Effective mass along ∇x from the ground state's density, in a hexagonal lattice with plane group p6

In the infinite continuum, H = −∇² + (∇²√ρ)/√ρ has ground state √ρ, where

ρ = 1 − 0.2 C₁ + 0.3 C₂
C₁ = cos(3x − 2y) + cos(2x + y) + cos(x − 3y)
C₂ = cos 3x + cos 3y + cos(3x − 3y)

The coordinates are the phases of the reciprocal basis vectors, in which ∇² = ∂x² + ∂x∂y + ∂y². For small k along ∇x the lowest band is φ|k|². Bound φ = m/m*, which is also a mean-field condensate's superfluid fraction at this density.

Bounds are rounded outwards (lower ones down, upper ones up). Percentages come from the printed numbers.

For periodic u, the state √ρ exp(iκ(x + u)) has energy κ²J, where J = ⟨ρ|∇(x + u)|²⟩ is a mean over the cell. The best u is exact to order κ², so φ = min J. Subdividing the cell proves 0.09 ≤ ρ ≤ 2.21, so φ ≥ 0.09. By Cauchy–Schwarz, any conserved current also gives a lower bound. A uniform one gives φ ≥ 1/⟨1/ρ⟩ ≥ 0.72. At fixed x, ρ averages to 1 + 0.3 cos 3x, so the best u(x) gives the harmonic mean of that, φ ≤ 0.96.

Any u has a residual r = ∇·ρ∇(x + u), and correcting it would lower J by exactly ⟨r (−∇·ρ∇)⁻¹ r⟩. Replacing ρ there by its extremes puts the minimum between J − R/0.09 and J − R/2.21, where R = ⟨r (−∇²)⁻¹ r⟩. These 32 waves are needed, with −∇²f = tf:

wave | t | mean square
f₁ = sin(3x − 2y) | 7 | 1/2
f₂ = sin(2x + y) | 7 | 1/2
f₃ = sin(x − 3y) | 7 | 1/2
f₄ = sin 3x | 9 | 1/2
f₅ = sin(3x − 3y) | 9 | 1/2
f₆ = sin 3y | 9 | 1/2
f₇ = sin(x − y) | 1 | 1/2
f₈ = sin y | 1 | 1/2
f₉ = sin 2x | 4 | 1/2
f₁₀ = sin(2x − 2y) | 4 | 1/2
f₁₁ = sin 2y | 4 | 1/2
f₁₂ = sin(4x − 3y) | 13 | 1/2
f₁₃ = sin(3x + y) | 13 | 1/2
f₁₄ = sin(x − 4y) | 13 | 1/2
f₁₅ = sin(5x − 2y) | 19 | 1/2
f₁₆ = sin(3x − 5y) | 19 | 1/2
f₁₇ = sin(2x + 3y) | 19 | 1/2
f₁₈ = sin(5x − y) | 21 | 1/2
f₁₉ = sin(4x − 5y) | 21 | 1/2
f₂₀ = sin(x + 4y) | 21 | 1/2
f₂₁ = sin(6x − 3y) | 27 | 1/2
f₂₂ = sin(3x + 3y) | 27 | 1/2
f₂₃ = sin(3x − 6y) | 27 | 1/2
f₂₄ = sin(6x − 2y) | 28 | 1/2
f₂₅ = sin(6x − 4y) | 28 | 1/2
f₂₆ = sin(4x + 2y) | 28 | 1/2
f₂₇ = sin(4x − 6y) | 28 | 1/2
f₂₈ = sin(2x + 4y) | 28 | 1/2
f₂₉ = sin(6x − 5y) | 31 | 1/2
f₃₀ = sin(5x + y) | 31 | 1/2
f₃₁ = sin 6x | 36 | 1/2
f₃₂ = sin(6x − 6y) | 36 | 1/2

∇x·∇C₁ = −2 f₁ − 2.5 f₂ + 0.5 f₃ and ∇x·∇C₂ = −3 f₄ − 1.5 f₅ − 1.5 f₆. So u = 0 has r = 0.4 f₁ + 0.5 f₂ − 0.1 f₃ − 0.9 f₄ − 0.45 f₅ − 0.45 f₆ and R = 0.4²×(1/2)/7 + 0.5²×(1/2)/7 + 0.1²×(1/2)/7 + 0.9²×(1/2)/9 + 0.45²×(1/2)/9 + 0.45²×(1/2)/9 ≈ 0.09750, giving −0.09 ≤ φ ≤ 0.96, which gains nothing from below. Next vary u in f₁, f₂, f₄ and f₅.

−∇·(C₁∇f₁) = (7/4) f₂ + (7/4) f₃ + (21/4) f₁₈ + (21/4) f₁₉ + 7 f₂₅
−∇·(C₂∇f₁) = −(1/4) f₈ − (1/2) f₁₁ + (11/4) f₁₃ + (17/4) f₁₆ + (13/2) f₂₄ + (29/4) f₂₉
−∇·(C₁∇f₂) = (7/4) f₁ − (7/4) f₃ + (21/4) f₁₈ + (21/4) f₂₀ + 7 f₂₆
−∇·(C₂∇f₂) = (1/4) f₇ + (1/2) f₁₀ − (11/4) f₁₄ + (17/4) f₁₅ + (13/2) f₂₈ + (29/4) f₃₀
−∇·(C₁∇f₄) = (3/4) f₇ + (3/2) f₁₁ + (15/4) f₁₂ + (21/4) f₁₇ + (15/2) f₂₄ + (33/4) f₃₀
−∇·(C₂∇f₄) = (9/4) f₅ + (9/4) f₆ + (27/4) f₂₁ + (27/4) f₂₂ + 9 f₃₁
−∇·(C₁∇f₅) = −(3/4) f₈ + (3/2) f₉ + (15/4) f₁₄ + (21/4) f₁₅ + (15/2) f₂₇ + (33/4) f₂₉
−∇·(C₂∇f₅) = (9/4) f₄ − (9/4) f₆ + (27/4) f₂₁ + (27/4) f₂₃ + 9 f₃₂

With coefficients c₁, c₂, c₄ and c₅, J = 1 − 0.4 c₁ − 0.5 c₂ + 0.9 c₄ + 0.45 c₅ + 3.5 c₁² − 0.35 c₁c₂ + 3.5 c₂² + 4.5 c₄² + 0.675 c₄c₅ + 4.5 c₅². Near its minimum, u = 0.061 f₁ + 0.074 f₂ − 0.097 f₄ − 0.043 f₅ has J ≈ 0.916 and
r = −0.0011 f₁ + 0.00335 f₂ − 0.10455 f₃ + 0.002025 f₄ + 0.002475 f₅ − 0.41355 f₆ − 0.0201 f₇ + 0.011025 f₈ − 0.0129 f₉ − 0.0111 f₁₀ − 0.01995 f₁₁ − 0.07275 f₁₂ − 0.050325 f₁₃ + 0.0288 f₁₄ − 0.1395 f₁₅ − 0.077775 f₁₆ − 0.10185 f₁₇ + 0.14175 f₁₈ + 0.06405 f₁₉ + 0.0777 f₂₀ + 0.2835 f₂₁ + 0.196425 f₂₂ + 0.087075 f₂₃ − 0.26445 f₂₄ + 0.0854 f₂₅ + 0.1036 f₂₆ − 0.0645 f₂₇ − 0.1443 f₂₈ − 0.203625 f₂₉ − 0.321 f₃₀ + 0.2619 f₃₁ + 0.1161 f₃₂.
Then R ≈ 0.0205 (its largest parts being 46% from f₆, 8.1% from f₃₀ and 7.3% from f₂₁), so 0.68 ≤ φ ≤ 0.91. The best u has the symmetry of ∇x·∇ρ, and all such waves up to a cutoff give:

symmetrized waves in u | J ≤ | φ ≥ | φ ≤ | width/(1 − φ) | time
18 with t ≤ 9 | 0.91 | 0.77 | 0.91 | 126% | 1 ms
42 with t ≤ 21 | 0.91 | 0.79 | 0.90 | 99% | 5 ms
93 with t ≤ 49 | 0.893 | 0.871 | 0.892 | 19% | 2 ms
210 with t ≤ 112 | 0.8894 | 0.8874 | 0.8894 | 1.8% | 10 ms
372 with t ≤ 201 | 0.88911 | 0.88868 | 0.88909 | 0.37% | 38 ms

So 1.12474 ≤ m*/m ≤ 1.12527. Second order in ρ − 1 gives 1 − 0.09750, which is provably too high, by about 12% of 1 − φ.

Changing the modulation gives:

ρ | second order | certified φ
1 − 0.1 C₁ + 0.15 C₂ | 0.976 | [0.975, 0.976]
1 + 0.1 C₁ − 0.15 C₂ | 0.976 | [0.974, 0.975]
1 + 0.3 C₂ | 0.933 | [0.933, 0.934]
1 − 0.2 C₁ | 0.970 | [0.967, 0.968]